Borromean windows of AAAAAA and its parts, in hollow wells

Particles move in the three-dimensional continuum at zero total momentum, with H = Σkᵢpᵢ² + gΣxᵢⱼ v(rᵢⱼ), p = −i∇ and v(r) = −r² exp(−r). Here k = ħ²/2m is 1/2 for A, and x is 1 for AA. Like particles are bosons. For AAA, AAAA, AAAAA and AAAAAA, numbered as written, bound the critical g above which H has negative spectrum. Which can be bound while none of their parts is?

Bounds are rounded outwards (lower ones down, upper ones up), which can only narrow a proved window. The table's ratios come from the printed bounds, and are also rounded outwards.

Counting nodes at zero energy shows that p² + gv first binds at g₀ ∈ [0.21685, 0.21686]. So a pair binds at g₀(kᵢ + kⱼ)/x, which is in [0.2168, 0.2169] for AA.
If the kinetic energy T is at least Σaᵢⱼpᵢⱼ², with each pᵢⱼ conjugate to rᵢⱼ, then H ≥ 0 for g ≤ g₀ min(a/x). The naive shares (kᵢ + kⱼ)/(number of bodies − 1) drop each pair's overall motion, and Hall and Post's (kᵢ + kⱼ)(mᵢ + mⱼ)/Σm do not. Shares and their equations are exact rationals, used unrounded, and decimals of a/x are rounded down. In the other direction, a trial state has negative energy above g = ⟨T⟩/⟨−Σxv⟩.

AAA. For AA, the naive a/x = 1/2 gives 0.1084, and Hall and Post's 2/3 gives 0.1445. A Gaussian with ⟨r²⟩ ≈ 56.1 has ⟨T⟩ ≤ 0.08028 and ⟨Σxv⟩ ≤ −0.3817, so its energy is negative from g = 0.2104.

AAAA. For AA, the naive a/x = 1/3 gives 0.0722, and Hall and Post's 1/2 gives 0.1084. A Gaussian with ⟨r²⟩ ≈ 56.1 has ⟨T⟩ ≤ 0.1205 and ⟨Σxv⟩ ≤ −0.7635, so its energy is negative from g = 0.1579.

AAAAA. For AA, the naive a/x = 1/4 gives 0.0542, and Hall and Post's 2/5 gives 0.0867. A Gaussian with ⟨r²⟩ ≈ 56.1 has ⟨T⟩ ≤ 0.1606 and ⟨Σxv⟩ ≤ −1.272, so its energy is negative from g = 0.1263.

AAAAAA. For AA, the naive a/x = 1/5 gives 0.0433, and Hall and Post's 1/3 gives 0.0722. A Gaussian with ⟨r²⟩ ≈ 56.1 has ⟨T⟩ ≤ 0.2007 and ⟨Σxv⟩ ≤ −1.908, so its energy is negative from g = 0.1052.

Sums of correlated Gaussians (their number and time in brackets) give upper bounds. The last column is the critical g relative to the g at which one of the cluster's pairs first binds, so it is at most 1.
cluster | critical g ≥ | ≤, small basis | ≤, large basis | ratio
AAA | 0.1445 | 0.1725 (8, 0.3 s) | 0.1723 (32, 4.3 s) | [0.666, 0.795]
AAAA | 0.1084 | 0.1372 (6, 1.2 s) | 0.1370 (28, 25 s) | [0.499, 0.632]
AAAAA | 0.0867 | 0.1129 (5, 6.6 s) | 0.1128 (12, 46 s) | [0.399, 0.521]
AAAAAA | 0.0722 | 0.0957 (4, 70 s) | 0.0956 (7, 175 s) | [0.332, 0.441]
AAA is bound with no bound part for 0.1723 < g ≤ 0.2168. AAAA is bound with no bound part for 0.1370 < g ≤ 0.1445. AAAAA has negative spectrum before any pair does, but AAAA is only excluded up to 0.1084, so which of them binds first is undecided. AAAAAA has negative spectrum before any pair does, but AAAAA is only excluded up to 0.0867, so which of them binds first is undecided.